Three different atoms in a one-dimensional trap

Atoms A, B and C of masses 6, 1 and 3 move on a continuous line, each in a harmonic trap with ħ = ω = 1. Pairs repel by gδ(x − x′), with g(AB) = 3, g(AC) = 10 and g(BC) = 1. E is the second level of odd parity of the internal motion, without the centre of mass's ½.

Bounds are rounded outwards (lower ones down, upper ones up). Gaps come from the printed numbers.

In mass-scaled coordinates this is a plane oscillator, where a pair of reduced mass μ makes a δ line of strength γ = g√μ: 3√(6/7) = 2.7775 for AB, 10√2 = 14.142 for AC and 1√(3/4) = 0.86603 for BC. Each ordering fills a wedge of angle φ, with cos²φ = (6/7) × 2/6² = 1/21 (77.396°) for BAC, cos²φ = (6/7) × (3/4)/1² = 9/14 (36.699°) for ABC and cos²φ = 2 × (3/4)/3² = 1/6 (65.905°) for ACB. Free levels are 2, 2, 4, 4, 4, 4, 6, 6, …, and hard cores on all three pairs give 1 + 180°/65.905° in ACB, so 2 ≤ E ≤ 3.732.

In the free states with (1, 0) and (0, 1) quanta along and across AB, √π V = 2.7775 × [[1, 0], [0, 0]] + 14.142 × [[1/21, 0.2130], [0.2130, 20/21]] + 0.86603 × [[9/14, −0.4792], [−0.4792, 5/14]] ≈ [[4.008, 2.597], [2.597, 13.778]], with eigenvalues 3.361 and 14.425, so first order estimates 2 + 14.425/√π = 10.138, beyond even the hard-core value.

Weinstein weakens each line by letting it act on only n Hermite modes. With G their free resolvent, each negative eigenvalue of 1/γ + G(ε) is a level lifted above ε. Take ε = 3.1 and the mode x exp(−x²/2), which leaves 1.6 for the motion across. On one line G = Γ(−0.55)/2Γ(−0.05) = 0.0867. Between lines whose directions differ by θ, √π G = Σⱼ C(2j, j) 4⁻ʲ cos²ʲ⁻¹θ (cos²θ − 2j sin²θ)/(2j + 2 − ε):
AB and AC, θ = 77.396°: √(1/21) × [−1/1.1 − (13/14)/0.9 − (79/1176)/2.9 − (85/21168)/4.9 − 0.000224/6.9 + …], so the whole series gives G = −0.2419
AB and BC, θ = 36.699°: √(9/14) × [−1/1.1 − (1/28)/0.9 − (297/1568)/2.9 − (1215/6272)/4.9 − 0.161/6.9 + …], so G = −0.5030
AC and BC, θ = 180° − 65.905°: −√(1/6) × [−1/1.1 − (3/4)/0.9 − (19/96)/2.9 − (145/3456)/4.9 − 0.00823/6.9 + …], so G = 0.4193.
On AB, AC and BC, 1/γ + G = [[0.3600 + 0.0867, −0.2419, −0.5030], [−0.2419, 0.0707 + 0.0867, 0.4193], [−0.5030, 0.4193, 1.1547 + 0.0867]], with eigenvalues −0.0049, 0.208 and 1.64. Of two free levels under 3.1, one can stay, so E ≥ 3.1. At 3.15, [[0.490, −0.245, −0.487], [−0.245, 0.200, 0.422], [−0.487, 0.422, 1.284]] lifts zero of two, too few.

Rayleigh–Ritz with polynomials in each wedge's polar coordinates gives upper bounds. Gaps are relative to the shift from 2, about 1.13.
n | trial functions | lower | upper | gap | time
1 | 6 | 3.10 | 3.65 | 49% | 0.11 s
2 | 18 | 3.1269 | 3.1370 | 0.89% | 0.11 s
4 | 60 | 3.12873 | 3.12901 | 0.025% | 0.12 s
8 | 126 | 3.128956 | 3.128997 | 0.0036% | 0.22 s
16 | 270 | 3.1289897 | 3.1289963 | 0.00058% | 0.45 s
32 | 432 | 3.1289951 | 3.1289963 | 0.00011% | 1.2 s
So 3.1289951 ≤ E ≤ 3.1289963. Eight modes give 3.108 without AB (whose trial ⟨V⟩ is 0.029), 2.950 without AC (whose trial ⟨V⟩ is 0.087) and 3.088 without BC (whose trial ⟨V⟩ is 0.087).

The same methods enclose the other low levels of this symmetry.
level | free | bounds (lower at n = 8) | all cores hard
lowest | 2 | [2.950155, 2.950183] | 1 + 180°/77.396° ≈ 3.326 in BAC
third | 4 | [4.472495, 4.472504] | 3 + 180°/77.396° ≈ 5.326 in BAC
fourth | 4 | [4.901440, 4.901533] | 1 + 360°/77.396° ≈ 5.651 in BAC
fifth | 4 | [5.09179, 5.09195] | 3 + 180°/65.905° ≈ 5.731 in ACB
sixth | 4 | [5.335365, 5.335368] | 1 + 180°/36.699° ≈ 5.905 in ABC

Scaling all couplings:
g(AB), g(AC), g(BC) | lower at n = 16 | upper
0.3, 1, 0.1 | 2.5112619 | 2.5112623
1.5, 5, 0.5 | 2.9785591 | 2.9785626
6, 20, 2 | 3.297239 | 3.297251
30, 100, 10 | 3.629551 | 3.629563